Testing a local energy with a kink for a linear-plus-quadratic potential on the line

A particle on the line has H = −d²/dx² + V with V = x²/2 + |x| (ħ²/2m = 1). E₀ is its lowest energy. It is claimed that ξ = exp(|x|/4 − x²/3) has Hξ/ξ ≥ C = 3/5 for x ≠ 0, and hence that E₀ ≥ C. Check the argument and its conclusion.

Bounds are rounded outwards (lower ones down, upper ones up). Gaps and percentages come from the rounded numbers as printed.

The ground state has no node, so work among even states. By symmetry all formulas are written for x > 0.

With W = −ξ′/ξ = 2x/3 − 1/4 and U = V + W′ − W²,
  W′ = 2/3 and W² = 4x²/9 − x/3 + 1/16
  U = x²/18 + 4x/3 + 29/48
  U − 3/5 = x²/18 + 4x/3 + 1/240 ≥ 0
so the premise is right. But W jumps from 1/4 to −1/4 at the origin, which adds −(1/2)δ(x) to U. The argument proves only H + (1/2)δ(x) ≥ 3/5.

For real W(x), integrating ‖ψ′ + Wψ‖² by parts gives H = A†A + U, with A = d/dx + W and U = V + W′ − W² (W(0) = 0 leaves no boundary term). As A†A ≥ 0, E₀ ≥ inf U, and a number lies under U if the difference can be written with no negative term. With W = ax, U = (1/2 − a²)x² + x + a, and inf U is largest near a = 0.707. For W = 2x/3,
  W′ = 2/3 and W² = 4x²/9
  U = x²/18 + x + 2/3
  U − 2/3 = x²/18 + x ≥ 0
so E₀ ≥ 2/3 > 0.6666. That exceeds C, so the conclusion happens to be true.

Upper bound. The mean energy of any trial state is at least E₀. The state ψ = e^(−a²x²/2) has ⟨xⁿ⁺²⟩/⟨xⁿ⟩ = (n + 1)/(2a²) and ⟨x⟩ = 1/(√π·a), and kinetic energy a²/2. So ⟨H⟩ = a²/2 + 1/(4a²) + 1/(√π·a), which has a minimum near a = 1.02, and a = 1 gives E₀ ≤ 1/2 + 1/4 + 1/√π = 3/4 + 1/√π < 1.3142.

So 0.6666 ≤ E₀ ≤ 1.3142, a gap of 49% of the zero-point energy. Numerically (uncertified) E₀ ≈ 1.31143. On the same scale the lower bound misses it by 49%, and the upper by 0.21%. C = 0.6 lies below the numerical E₀ by 54% of that scale.